Slowest relaxation of collisions that conserve two charges

N particles react by
A + C ⇌ 2B, k = 1 forward, 3 back
A + D ⇌ B + C, k = 1 forward, 1 back
A + F ⇌ B + E, k = 2 forward, 3 back
B + D ⇌ 2C, k = 3 forward, 1 back
B + F ⇌ C + E, k = 2 forward, 1 back
C + F ⇌ D + E, k = 2 forward, 3 back
at rates k·nn′/N, or k·n(n − 1)/N for like reactants. Bound the master equation's least nonzero decay rate Δ, over all compositions, as N → ∞.

All bounds are rounded outwards (lower ones down, upper ones up). The percentage width comes from the printed bounds.

Write dp/dt = −Hp/N. Detailed balance holds at A:B:C:D:E:F = 1:1:3:3:2:3, so H is similar to a sum of positive terms hᵢⱼ, one for each pair of particles. It conserves n(B) + 2n(C) + 3n(D) − n(E) and n(B) + 2n(C) + 3n(D) + n(F). Two particles: H = [[1,−6], [−1,6]] on AC,BB; H = [[1,−1], [−1,1]] on AD,BC; H = [[2,−3], [−2,3]] on AF,BE; H = [[3,−2], [−3,2]] on BD,CC; H = [[2,−1], [−2,1]] on BF,CE; H = [[2,−3], [−2,3]] on CF,DE; and H = 0 on any other pair. So a pair term has norm 7.

Upper bounds. The fractions obey a′ = −ac − ad − 2af + 3b² + bc + 3be, b′ = 2ac + ad + 2af − 6b² − bc − 3bd − 3be − 2bf + c² + ce, c′ = −ac + ad + 3b² − bc + 6bd + 2bf − 2c² − ce − 2cf + 3de, d′ = −ad + bc − 3bd + c² + 2cf − 3de, e′ = 2af − 3be + 2bf − ce + 2cf − 3de, f′ = −2af + 3be − 2bf + ce − 2cf + 3de. Near an equilibrium, linear observables are eigenfunctions up to an error of order 1/√N, so each nonzero eigenvalue x of the linearized dynamics is at least Δ. Among the species present, its matrix is minus the Jacobian. For absent species it is instead minus the rate matrix of one such particle in that background, which counts as lost when a reaction leaves two of them. A search for equilibria with low x gave these examples. By composition A:B:C:D:E:F,
1:0:0:0:0:0 has [[0,0,0,0,0,0], [0,0,0,0,0,0], [0,0,1,0,0,0], [0,0,0,1,0,0], [0,0,0,0,0,0], [0,0,0,0,0,2]], x³(x − 1)²(x − 2) = 0, so Δ ≤ 1.
0:0:0:1:0:0 has [[1,0,0,0,0,0], [0,3,0,0,0,0], [0,0,0,0,0,0], [0,0,0,0,0,0], [0,0,0,0,3,0], [0,0,0,0,0,0]], x³(x − 1)(x − 3)² = 0, so Δ ≤ 1.
0:0:0:0:1:0 has [[0,0,0,0,0,0], [0,3,0,0,0,0], [0,0,1,0,0,0], [0,0,0,3,0,0], [0,0,0,0,0,0], [0,0,0,0,0,0]], x³(x − 1)(x − 3)² = 0, so Δ ≤ 1.
1:0:0:0:1:0 has [[0,0,0,0,0,0], [0,3,0,0,0,−2], [0,0,2,0,0,0], [0,0,0,4,0,0], [0,0,0,0,0,0], [0,−3,0,0,0,2]]/2, x³(x − 1)(x − 2)(2x − 5) = 0, so Δ ≤ 1.
0:0:0:0:4:3 has [[6,−12,0,0,0,0], [−6,18,−4,0,0,0], [0,−6,10,−12,0,0], [0,0,−6,12,0,0], [0,0,0,0,0,0], [0,0,0,0,0,0]]/7, x³(7x − 18)(7x² − 28x + 12) = 0, so Δ ≤ (14 − 4√7)/7 ≤ 0.4882.
9:3:3:1:108:54 has [[112,−345,6,9,−9,18], [−115,474,−129,0,6,−12], [2,−129,240,−351,0,0], [1,0,−117,342,3,−6], [−108,216,0,324,15,−30], [108,−216,0,−324,−15,30]]/178, x³(89x − 230)(15842x² − 67017x + 37638) = 0, so Δ ≤ 0.6667.

Lower bounds. H² sums products of pair terms that coincide (≥ 0), share one particle (T) or are disjoint (R ≥ 0). If T + tR ≥ κH for n particles and some fixed t, averaging over the n-subsets of N particles gives T + tR(n − 3)/(N − 3) ≥ κH(N − 2)/(n − 2). For large N the left side is at most H², so Δ ≥ κ/(n − 2). For n = 3, κ is the least generalized eigenvalue away from the zero mode. On the worst classes of connected states on which H acts, leaving out repeated spectra:
AAC,ABB: H = [[2,−6], [−2,6]], T = [[2,−6], [−2,6]], κ = 1
AAD,ABC,BBB: H = [[2,−1,0], [−2,2,−18], [0,−1,18]], T = [[2,−2,18], [−4,15,−234], [2,−13,216]], κ² − 13κ + 11 = 0, κ = (13 − 5√5)/2
AAF,ABE: H = [[4,−3], [−4,3]], T = [[8,−6], [−8,6]], κ = 2
ABD,ACC,BBC: H = [[4,−2,−2], [−3,4,−6], [−1,−2,8]], T = [[7,−2,−8], [−3,10,−24], [−4,−8,32]], (5κ − 8)(κ − 4) = 0, κ = 8/5
ABF,ACE,BBE: H = [[4,−1,−6], [−2,2,−6], [−2,−1,12]], T = [[14,3,−60], [6,2,−30], [−20,−5,90]], 3κ² − 24κ + 5 = 0, κ = (12 − √129)/3
ACD,BBD,BCC: H = [[2,−6,−2], [−1,12,−2], [−1,−6,4]], T = [[3,−30,4], [−5,90,−20], [2,−60,16]], 3κ² − 26κ + 20 = 0, κ = (13 − √109)/3
ACF,ADE,BBF,BCE: H = [[5,−3,−6,−3], [−2,4,0,−1], [−1,0,10,−1], [−2,−1,−4,5]], T = [[16,−9,−36,−6], [−6,6,16,−1], [−6,4,56,−9], [−4,−1,−36,16]], 29κ³ − 284κ² + 729κ − 440 = 0, κ = 0.8755
ADD,BCD,CCC: H = [[2,−1,0], [−2,4,−6], [0,−3,6]], T = [[2,−4,6], [−8,19,−30], [6,−15,24]], κ² − 5κ + 1 = 0, κ = (5 − √21)/2
ADF,BCF,BDE,CCE: H = [[3,−1,−3,0], [−1,5,−3,−2], [−2,−2,9,−2], [0,−2,−3,4]], T = [[4,0,−18,8], [0,18,−18,−6], [−12,−12,54,−12], [8,−6,−18,10]], (κ − 6)(11κ² − 29κ − 24) = 0, κ = (29 − √1897)/22
AFF,BEF,CEE: H = [[4,−3,0], [−4,5,−2], [0,−2,2]], T = [[8,−12,6], [−16,20,−8], [8,−8,2]], (κ + 1)(κ − 4) = 0, κ = −1
BDF,CCF,CDE: H = [[5,−2,−1], [−3,6,−3], [−2,−4,4]], T = [[12,−8,0], [−12,24,−12], [0,−16,12]], (κ − 2)(κ − 4) = 0, κ = 2
BFF,CEF,DEE: H = [[4,−1,0], [−4,3,−6], [0,−2,6]], T = [[8,−4,6], [−16,12,−24], [8,−8,18]], (κ − 1)(κ − 4) = 0, κ = 1
That proves nothing.
For n = 4, t = 1, κ is the least generalized eigenvalue away from the zero mode. On the worst classes of connected states on which H acts, leaving out repeated spectra:
AAFF,ABEF,ACEE,BBEE: H = [[8,−3,0,0], [−8,7,−2,−12], [0,−2,3,−6], [0,−2,−1,18]], T + R = [[48,−30,6,36], [−80,70,−2,−228], [16,−2,6,−60], [16,−38,−10,252]], 2κ³ − 43κ² + 200κ − 24 = 0, κ = 0.1232
ADFF,BCFF,BDEF,CCEF,CDEE: H = [[5,−1,−3,0,0], [−1,9,−3,−2,0], [−4,−4,11,−2,−2], [0,−4,−3,8,−6], [0,0,−2,−4,8]], T + R = [[16,0,−30,8,6], [0,68,−36,−22,18], [−40,−48,104,−12,−20], [16,−44,−18,66,−60], [8,24,−20,−40,56]], 15κ⁴ − 359κ³ + 2758κ² − 6800κ + 816 = 0, κ = 0.1264
AEFF,BEEF,CEEE: H = [[4,−6,0], [−4,8,−3], [0,−2,3]], T + R = [[20,−42,18], [−28,58,−24], [8,−16,6]], κ² − 7κ − 2 = 0, κ = (7 − √57)/2
AFFF,BEFF,CEEF,DEEE: H = [[6,−3,0,0], [−6,7,−2,0], [0,−4,4,−9], [0,0,−2,9]], T + R = [[24,−24,6,0], [−48,48,−16,18], [24,−32,26,−72], [0,8,−16,54]], (κ − 8)(κ² − 5κ − 2) = 0, κ = (5 − √33)/2
That proves nothing.

Lower bounds on Δ as n grows. Knabe's version uses only the n-particle gap ε and the pair term's norm, and the other columns are κ/(n − 2):
n | largest matrix | gap ε of H ≥ | Knabe (ε − 7)/(n − 2) | t = 0 | t = 1 | t = 100 | seconds
3 | 4 | 2.535 | none | fails (≈ −1.0) | fails (≈ −1.0) | fails (≈ −1.0) | 0.05
4 | 6 | 3.227 | none | fails (≈ −0.19) | fails (≈ −0.19) | fails (≈ −0.19) | 0.08
5 | 9 | 3.575 | none | fails (≈ −0.020) | fails (≈ −0.020) | fails (≈ −0.020) | 0.1
7 | 18 | 4.553 | none | 0.181 | 0.181 | 0.181 | 0.7
10 | 40 | 5.978 | none | 0.295 | 0.295 | 0.295 | 2

So 0.295 ≤ Δ ≤ 0.4882, a width of 40% of the upper bound. A worst state (uncertified) at n = 10, t = 100 has mean composition 4:<1:4:2:54:36%, against 0:0:0:0:57:43% for the best equilibrium above.